A renormalized lower bound for the cluster–Ising chain in a field

Each site n ∈ ℤ has a spin ½, with Pauli matrices Xₙ, Yₙ, Zₙ, and

H = Σₙ [−XₙZₙ₊₁Xₙ₊₂ − 0.5 XₙXₙ₊₁ + 0.5 Zₙ].

Bound the ground-state energy per site, e, by consistent marginals that a matrix-product tensor compresses.

Bounds are rounded outwards (lower ones down, upper ones up). Gaps come from the printed numbers.

Take the matrix-product state with A(↑) = [[4, 0], [0, −4]] and A(↓) = [[4, 3], [−3, 4]]. On the entries 11, 12, 22 of a symmetric M, its transfer map M → ΣAMAᵀ is [[32, 24, 9], [−12, −9, 12], [9, −24, 32]], with leading eigenvalue 41. Contracting with the fixed point [[0.500, 0], [0, 0.500]] (shown rounded) on both sides gives ⟨XₙZₙ₊₁Xₙ₊₂⟩ = 0.8608, ⟨XₙXₙ₊₁⟩ = 0.2665 and ⟨Zₙ⟩ = −0.2195, so e ≤ −1.1038. Bond dimension χ = 32 gives e ≤ −1.11368. The best product state found has −0.78125, which puts the correlation energy at about 0.33243. Gaps to −1.11368, in brackets below, are fractions of that.

Minimizing the energy over density matrices of a window whose left and right marginals agree gives e ≥ −1.216 on 3 sites (31%), −1.140 on 4 (7.9%), −1.139 on 5 (7.6%), −1.1217 on 6 (2.4%), −1.1188 on 7 (1.5%) and −1.1176 on 8 (1.2%), the last in 11 s.

Beyond six sites, keep only ω = (1⊗W⊗1)ρ(1⊗W⊗1)ᵀ, of side 4χ², where W sends the inner spins to the product of their matrices: ↑↑ → [[16, 0], [0, 16]], ↑↓ → [[16, 12], [12, −16]], ↓↑ → [[16, −12], [−12, −16]], ↓↓ → [[7, 24], [−24, 7]], and so on. If R and L multiply in one more spin's matrix on the right and on the left, the next length's ω′ ⪰ 0 has tr_right ω′ = (1⊗R)ω(1⊗R)ᵀ and tr_left ω′ = (L⊗1)ω(L⊗1)ᵀ. The state is also averaged over the rotation by π about z, which the six-site ρ must respect. The true state meets all these conditions whatever the tensor, so each entry below is a lower bound on e. A column ends when it stalls, closes the gap or grows costly.

sites | side of ρ | the tensor above | a χ = 3 tensor with energy −1.1116 | a χ = 4 tensor with energy −1.11341
8 | 256 | −1.1176 (1.2%), 0.07 s | −1.1176 (1.2%), 0.2 s | −1.1176 (1.2%), 2 s
12 | 4096 | −1.1152 (0.46%), 0.1 s | −1.11423 (0.17%), 0.8 s | −1.11414 (0.14%), 12 s
16 | 65536 | −1.1151 (0.43%), 0.2 s | −1.11406 (0.11%), 1 s | −1.11394 (0.078%), 21 s
24 | 2²⁴ | −1.1151 (0.43%), 0.3 s | −1.11405 (0.11%), 4 s | −1.11391 (0.069%), 39 s
32 | 2³² | not run | −1.11405 (0.11%), 5 s | not run

Compression leaves a gap of 0.00023 at best in this table, 17 times smaller than the 0.00392 of eight full sites. A random χ = 2 tensor gives −1.1179 (1.3%) on 12 sites. Altogether −1.11391 ≤ e ≤ −1.11368. The lower bound comes from the table's entry for 24 sites and χ = 4, and the upper from the state with χ = 32, by separate certificates that are not printed.

uncertified mean | optimum on 24 sites, χ = 4 | a trial state of large χ
XₙZₙ₊₁Xₙ₊₂ | 0.8935 | 0.8943
XₙXₙ₊₁ | 0.2018 | 0.2023
Zₙ | −0.2389 | −0.2364